Order of two Bloch levels at M in a square lattice with plane group p4mm

A particle in the infinite continuum has H = −∇² + V, with

V = C₁ + 0.5 C₂ + 0.8 C₃
C₁ = cos x + cos y
C₂ = cos 2x + cos 2y
C₃ = cos 2x cos y + cos x cos 2y

Lengths are in units of a/2π and energies of (2πħ/a)²/2m, for a square of side a. Reciprocal vectors G = (h, j) have integer entries, and |G|² = h² + j².

At Bloch vector k = (1/2, 1/2), sector A is even under (x, y) → (−x, y) and (−y, −x). Sector B is even under (−x, y), and odd under (x, −y). Bound their lowest levels, E_A and E_B, and Δ = E_B − E_A.

Bounds are rounded outwards (lower ones down, upper ones up). Percentages, and bounds on Δ for this V, come from the printed numbers.

Term by term V ≥ −(1×2 + 0.5×2 + 0.8×2) = −4.6, and subdividing the cell proves V ≥ v = −2.61.

Sector A has symmetrized waves of kinetic energy 0.5, 2.5, 4.5, …, of which eight are needed.

function | kinetic energy t | mean square
f₁ = cos(x/2) cos(y/2) | 0.5 | 1/4
f₂ = cos(3x/2) cos(y/2) + cos(x/2) cos(3y/2) | 2.5 | 1/2
f₃ = cos(3x/2) cos(3y/2) | 4.5 | 1/4
f₄ = cos(5x/2) cos(y/2) + cos(x/2) cos(5y/2) | 6.5 | 1/2
f₅ = cos(5x/2) cos(3y/2) + cos(3x/2) cos(5y/2) | 8.5 | 1/2
f₆ = cos(7x/2) cos(y/2) + cos(x/2) cos(7y/2) | 12.5 | 1/2
f₇ = cos(5x/2) cos(5y/2) | 12.5 | 1/4
f₈ = cos(7x/2) cos(3y/2) + cos(3x/2) cos(7y/2) | 14.5 | 1/2

C₁f₁ = f₁ + (1/2) f₂
C₂f₁ = (1/2) f₂ + (1/2) f₄
C₃f₁ = (1/4) f₂ + (1/2) f₃ + (1/4) f₄ + (1/4) f₅
Vf₁ = f₁ + 0.95 f₂ + 0.4 f₃ + 0.45 f₄ + 0.2 f₅
C₁f₂ = f₁ + (1/2) f₂ + f₃ + (1/2) f₄
C₂f₂ = f₁ + f₃ + (1/2) f₅ + (1/2) f₆
C₃f₂ = (1/2) f₁ + (1/2) f₂ + (1/4) f₄ + (1/4) f₅ + (1/4) f₆ + (1/2) f₇ + (1/4) f₈
Vf₂ = 1.9 f₁ + 0.9 f₂ + 1.5 f₃ + 0.7 f₄ + 0.45 f₅ + 0.45 f₆ + 0.4 f₇ + 0.2 f₈

So f₁ has energy θ = 0.5 + 1 = 1.5, and squared couplings (after normalization) w₂ = 0.95²×2 = 1.805, w₃ = 0.4² = 0.16, w₄ = 0.45²×2 = 0.405 and w₅ = 0.2²×2 = 0.08. Orthogonal to f₁ and f₂, H ≥ t + v ≥ 4.5 − 2.61 = 1.89. So E = 0.75 is a lower bound if the Schur complement of H − E on f₁ and f₂ is nonnegative. Each other function lowers that by at most the product of its couplings over t + v − E, which leaves 1/4 × [[a, b], [b, c]], with
a = 0.75 − 0.16/1.14 − 0.405/3.14 − 0.08/5.14 ≥ 0.465
c = 5.3 − 2.25/1.14 − 0.98/3.14 − 0.405/5.14 − 0.565/9.14 − 0.08/11.14 ≥ 2.866
|b| = |1.9 − 0.6/1.14 − 0.63/3.14 − 0.18/5.14| ≤ 1.139
As a > 0 and ac ≥ b², E_A ≥ 0.75. From above, f₁ + u f₂ has energy (1.5 + 3.8 u + 6.8 u²)/(1 + 2 u²), and u = −0.37 gives E_A ≤ 0.81.

Sector B starts at t = 0.5, 2.5, 2.5, …, of which eleven are needed.

function | t | mean square
g₁ = cos(x/2) sin(y/2) | 0.5 | 1/4
g₂ = cos(3x/2) sin(y/2) | 2.5 | 1/4
g₃ = cos(x/2) sin(3y/2) | 2.5 | 1/4
g₄ = cos(3x/2) sin(3y/2) | 4.5 | 1/4
g₅ = cos(5x/2) sin(y/2) | 6.5 | 1/4
g₆ = cos(x/2) sin(5y/2) | 6.5 | 1/4
g₇ = cos(5x/2) sin(3y/2) | 8.5 | 1/4
g₈ = cos(3x/2) sin(5y/2) | 8.5 | 1/4
g₉ = cos(7x/2) sin(y/2) | 12.5 | 1/4
g₁₀ = cos(5x/2) sin(5y/2) | 12.5 | 1/4
g₁₁ = cos(7x/2) sin(3y/2) | 14.5 | 1/4

C₁g₁ = (1/2) g₂ + (1/2) g₃
C₂g₁ = (1/2) g₂ − (1/2) g₃ + (1/2) g₅ + (1/2) g₆
C₃g₁ = −(1/4) g₂ − (1/4) g₃ − (1/4) g₅ + (1/4) g₆ + (1/4) g₇ + (1/4) g₈
Vg₁ = 0.55 g₂ + 0.05 g₃ + 0.05 g₅ + 0.45 g₆ + 0.2 g₇ + 0.2 g₈
C₁g₂ = (1/2) g₁ − (1/2) g₂ + (1/2) g₄ + (1/2) g₅
C₂g₂ = (1/2) g₁ − (1/2) g₄ + (1/2) g₈ + (1/2) g₉
C₃g₂ = −(1/4) g₁ + (1/4) g₆ − (1/4) g₇ − (1/4) g₉ + (1/4) g₁₀ + (1/4) g₁₁
Vg₂ = 0.55 g₁ − 0.5 g₂ + 0.25 g₄ + 0.5 g₅ + 0.2 g₆ − 0.2 g₇ + 0.25 g₈ + 0.05 g₉ + 0.2 g₁₀ + 0.2 g₁₁

Here θ = 0.5, and w₂ = 0.55² = 0.3025, w₃ = 0.05² = 0.0025, w₅ = 0.05² = 0.0025, w₆ = 0.45² = 0.2025, w₇ = 0.2² = 0.04 and w₈ = 0.2² = 0.04. Keeping g₁ and g₂, with E = −0.117 below 2.5 − 2.61:
a = 0.617 − 0.0025/0.007 − 0.205/4.007 − 0.08/6.007 ≥ 0.1953
c = 2.117 − 0.0625/2.007 − 0.29/4.007 − 0.1025/6.007 − 0.0425/10.007 − 0.04/12.007 ≥ 1.9888
|b| = |0.55 − 0.115/4.007 − 0.01/6.007| ≤ 0.5197
As a > 0 and ac ≥ b², E_B ≥ −0.117. From above, g₁ + u g₂ has energy (0.5 + 1.1 u + 2 u²)/(1 + u²), and u = −0.33 gives E_B ≤ 0.320.

So far −0.927 ≤ Δ ≤ −0.43, which already puts B lower. Now let P project on a sector's n functions of least kinetic energy, listed above or not. Ritz's upper bound ignores the rest. Schur's lower bound keeps the couplings to them, but lowers V to −2.61 among them. Aronszajn's lowers W = V + 2.61 ≥ 0 to WP(PWP)⁻¹PW, and also bounds the second level, which Temple's inequality needs.

sector | n | Ritz (upper) | Schur | Aronszajn | Temple | (upper − best lower)/splitting | time
A | 1 | 1.50 | −0.91 | −0.52 | −14.47 | 406% | 3 ms
A | 3 | 0.800 | 0.771 | 0.772 | 0.737 | 5.6% | 3 ms
A | 7 | 0.78366 | 0.78308 | 0.78309 | 0.78081 | 0.11% | 3 ms
A | 16 | 0.78318260 | 0.78318256 | 0.78318256 | 0.78318217 | 8.0×10⁻⁶% | 4 ms
B | 1 | 0.50 | −0.46 | −0.36 | no bound | 173% | 3 ms
B | 3 | 0.320 | 0.261 | 0.263 | 0.134 | 11% | 3 ms
B | 8 | 0.2864 | 0.2847 | 0.2848 | 0.2765 | 0.32% | 4 ms
B | 19 | 0.2850875 | 0.2850832 | 0.2850833 | 0.2850321 | 0.00084% | 4 ms

Hence −0.49809930 ≤ Δ ≤ −0.49809506, and B is lower. Among all the levels at this k (uncertified), E_A is band 4 and E_B is shared by bands 2 and 3.

First-order perturbation theory gives Δ = −1. Second order gives 1.5 − 1.805/2 − 0.16/4 − 0.405/6 − 0.08/8 ≈ 0.4800 for A, which is provably too low, by about 61% of |Δ|. For B it gives 0.5 − 0.305/2 − 0.205/6 − 0.08/8 ≈ 0.3033, which is provably too high, by about 3.7% of |Δ|.

With λV in place of V, the two unrounded second-order sums predict Δ ≈ −λ + 0.8233 λ².

λ | predicted | certified Δ
−1 | 1.82 | [1.76, 1.77]
0.25 | −0.199 | [−0.204, −0.203]
0.5 | −0.294 | [−0.335, −0.334]
1 | −0.177 | [−0.499, −0.498]
2 | 1.29 | [−0.797, −0.796]
4 | 9.17 | [−1.66, −1.65]